4 bosons with Coulomb and harmonic forces in 2D

In the 2D continuum (ħ = 1), 4 bosons have H = Σ pᵢ²/2 + Σ (−1/rᵢⱼ + rᵢⱼ²/10), with 6 pairs. Bound the lowest energy E at zero total momentum.

Final and intermediate bounds are rounded outwards (lower ones down, upper ones up), with their coefficients rounded in the safe direction. Gaps come from the printed numbers.

1. Hall and Post's identity. At zero total momentum Σ pᵢ² = Σ (pᵢ − pⱼ)²/4, so H is 1/2 of a sum over pairs of h = −∇² − 2/r + r²/5.

2. A Coulomb envelope. Positive powers of r are convex in 1/r, so they lie above their tangents, and −∇² − g/r ≥ −g²/(2ℓ + 1)² at angular momentum ℓ.
Touching at r = 0.2, h ≥ −∇² + 0.024 − 2.0032/r ≥ 0.024 − 2.0032²/1 ≥ −3.989.
So E ≥ 3(−3.989) ≥ −11.97.

3. Local energies. If φu > 0 and Q = r(h − ε)(φu)/φ ≥ 0, then h ≥ ε at that angular momentum, by Barta's inequality. The polynomial u is the series solution of Q = 0, cut off and rounded down.
ε = −5.1, φ = exp(−2.1r − 0.11r²): Q = −ru″ − (1 − 4.2r − 0.44r²)u′ + (0.1 + 1.13r − 0.924r² + 0.1516r³)u.
Then u = 1 + 0.1r gives Q ≥ 1.56r − 0.767r² + 0.0592r³ + 0.0151r⁴ ≥ r(r − 3.1)²(0.152 + 0.0151r), term by term.
ε = −3.956, φ = exp(−2.1r − 0.11r²): Q = −ru″ − (1 − 4.2r − 0.44r²)u′ + (0.1 − 0.014r − 0.924r² + 0.1516r³)u.
Then u = 1 + 0.1r + 0.104r² gives Q ≥ 0.0026r² + 0.1492r³ − 0.08094r⁴ + 0.01576r⁵ ≥ 0, as 0.08094² ≤ 4·0.1492·0.01576.
The first polynomial gives E ≥ 3(−5.1) = −15.3, and the last E ≥ 3(−3.956) ≥ −11.87.

4. A trial state. With all 4 in exp(−r²/2), the relative motion has the oscillator energy 3, half of it kinetic, and Σ⟨1/rᵢⱼ⟩ = 6·√(π/2) ≥ 7.5198 and Σ⟨rᵢⱼ²⟩ = 6·2 = 12.

5. The upper bound. Stretching that state by t gives ⟨H⟩ ≤ 3/(2t²) − 7.5198/t + 1.2t². At t = 0.4, E ≤ −9.23.

Result: −11.87 ≤ E ≤ −9.23. Relative to the trial state's kinetic energy, (3/2)/0.4² ≈ 9.38, the gaps are 29.2% (Coulomb envelope), 64.7% (first polynomial) and 28.1% (last polynomial). The pair's numerical solution, which guided each ε, would give −11.78 (uncertified).

Second case. 4 bosons have H = Σ pᵢ²/2 + Σ (−1/rᵢⱼ + rᵢⱼ²/2), with 6 pairs.

1. Hall and Post's identity. At zero total momentum Σ pᵢ² = Σ (pᵢ − pⱼ)²/4, so H is 1/2 of a sum over pairs of h = −∇² − 2/r + r².

2. A Coulomb envelope.
Touching at r = 0.2, h ≥ −∇² + 0.12 − 2.016/r ≥ 0.12 − 2.016²/1 ≥ −3.945.
So E ≥ 3(−3.945) ≥ −11.84.

3. Local energies.
ε = −4.4, φ = exp(−2.1r − 0.25r²): Q = −ru″ − (1 − 4.2r − r²)u′ + (0.1 + 0.99r − 2.1r² + 0.75r³)u.
Then u = 1 + 0.1r gives Q ≥ 1.42r − 1.91r² + 0.54r³ + 0.075r⁴ ≥ r(r − 1.375)²(0.74625 + 0.075r), term by term.
ε = −3.693, φ = exp(−2.4r − 0.25r²): Q = −ru″ − (1 − 4.8r − r²)u′ + (0.4 − 1.067r − 2.4r² + 0.75r³)u.
Then u = 1 + 0.4r + 0.253r² gives Q ≥ 0.001r + 0.1032r² + 0.02604r³ − 0.3072r⁴ + 0.1897r⁵ ≥ r²(r − 1.04)²(0.08737 + 0.1897r), term by term.
The first polynomial gives E ≥ 3(−4.4) = −13.2, and the last E ≥ 3(−3.693) ≥ −11.08.

4. A trial state. As in the last case.

5. The upper bound. Stretching that state by t gives ⟨H⟩ ≤ 3/(2t²) − 7.5198/t + 6t². At t = 0.37, E ≤ −8.54.

Result: −11.08 ≤ E ≤ −8.54. Relative to the trial state's kinetic energy, (3/2)/0.37² ≈ 11.0, the gaps are 30.0% (Coulomb envelope), 42.4% (first polynomial) and 23.1% (last polynomial). The pair's numerical solution would give −11.02 (uncertified).

Third case. 4 bosons have H = Σ pᵢ²/2 + Σ (−1/rᵢⱼ + 2rᵢⱼ²), with 6 pairs.

1. Hall and Post's identity. At zero total momentum Σ pᵢ² = Σ (pᵢ − pⱼ)²/4, so H is 1/2 of a sum over pairs of h = −∇² − 2/r + 4r².

2. A Coulomb envelope.
Touching at r = 0.2, h ≥ −∇² + 0.48 − 2.064/r ≥ 0.48 − 2.064²/1 ≥ −3.781.
So E ≥ 3(−3.781) ≥ −11.35.

3. Local energies.
ε = −3.4, φ = exp(−2.1r − 0.5r²): Q = −ru″ − (1 − 4.2r − 2r²)u′ + (0.1 + 0.99r − 4.2r² + 3r³)u.
Then u = 1 + 0.1r gives Q ≥ 1.42r − 3.91r² + 2.58r³ + 0.3r⁴ ≥ r(r − 0.68)²(2.98 + 0.3r), term by term.
ε = −2.98, φ = exp(−2.7r − 0.5r²): Q = −ru″ − (1 − 5.4r − 2r²)u′ + (0.7 − 2.31r − 5.4r² + 3r³)u.
Then u = 1 + 0.7r + 0.49r² gives Q ≥ 0.018r² + 0.0481r³ − 0.546r⁴ + 1.47r⁵ ≥ r²(r − 0.20)²(0.042 + 1.47r), term by term.
ε = −2.942, φ = exp(−3.1r − 0.5r²): Q = −ru″ − (1 − 6.2r − 2r²)u′ + (1.1 − 4.668r − 6.2r² + 3r³)u.
Then u = 1 + 1.1r + 0.8405r² + 0.2457r³ gives Q ≥ 0.00065r² + 0.45883r³ − 1.5839r⁴ + 0.99816r⁵ + 0.7371r⁶ ≥ r³(r − 0.51)²(1.75 + 0.7371r), term by term.
The first polynomial gives E ≥ 3(−3.4) = −10.2, and the last E ≥ 3(−2.942) ≥ −8.83.

4. A trial state. As in the last case.

5. The upper bound. Stretching that state by t gives ⟨H⟩ ≤ 3/(2t²) − 7.5198/t + 24t². At t = 0.33, E ≤ −6.39.

Result: −8.83 ≤ E ≤ −6.39. Relative to the trial state's kinetic energy, (3/2)/0.33² ≈ 13.8, the gaps are 35.9% (Coulomb envelope), 27.6% (first polynomial) and 17.7% (last polynomial). The pair's numerical solution would give −8.76 (uncertified).

Fourth case. 4 bosons have H = Σ pᵢ²/2 + Σ (−1/rᵢⱼ + 8rᵢⱼ²), with 6 pairs.

1. Hall and Post's identity. At zero total momentum Σ pᵢ² = Σ (pᵢ − pⱼ)²/4, so H is 1/2 of a sum over pairs of h = −∇² − 2/r + 16r².

2. A Coulomb envelope.
Touching at r = 0.2, h ≥ −∇² + 1.92 − 2.256/r ≥ 1.92 − 2.256²/1 ≥ −3.170.
So E ≥ 3(−3.170) = −9.51.

3. Local energies.
ε = −1.4, φ = exp(−2.1r − r²): Q = −ru″ − (1 − 4.2r − 4r²)u′ + (0.1 + 0.99r − 8.4r² + 12r³)u.
Then u = 1 + 0.1r gives Q ≥ 1.42r − 7.91r² + 11.1r³ + 1.2r⁴ ≥ 0, as 7.91² ≤ 4·1.42·11.1.
ε = −0.99, φ = exp(−3.5r − r²): Q = −ru″ − (1 − 7r − 4r²)u′ + (1.5 − 7.26r − 14r² + 12r³)u.
Then u = 1 + 1.5r + 1.372r² gives Q ≥ 0.002r + 2.376r² − 7.9848r³ − 1.208r⁴ + 16.464r⁵ ≥ r²(r − 0.428)²(12.88 + 16.464r), term by term.
ε = −0.92, φ = exp(−4.1r − r²): Q = −ru″ − (1 − 8.2r − 4r²)u′ + (2.1 − 11.89r − 16.4r² + 12r³)u.
Then u = 1 + 2.1r + 2.43r² + 1.33r³ gives Q ≥ 0.02r + 0.016r² + 3.618r³ − 14.51r⁴ + 7.348r⁵ + 15.96r⁶ ≥ r³(r − 0.4181)²(20.693 + 15.96r), term by term.
The first polynomial gives E ≥ 3(−1.4) = −4.2, and the last E ≥ 3(−0.92) = −2.76.

4. A trial state. As in the last case.

5. The upper bound. Stretching that state by t gives ⟨H⟩ ≤ 3/(2t²) − 7.5198/t + 96t². At t = 0.27, E ≤ −0.27.

Result: −2.76 ≤ E ≤ −0.27. Relative to the trial state's kinetic energy, (3/2)/0.27² ≈ 20.6, the gaps are 44.9% (Coulomb envelope), 19.1% (first polynomial) and 12.1% (last polynomial). The pair's numerical solution would give −2.50 (uncertified).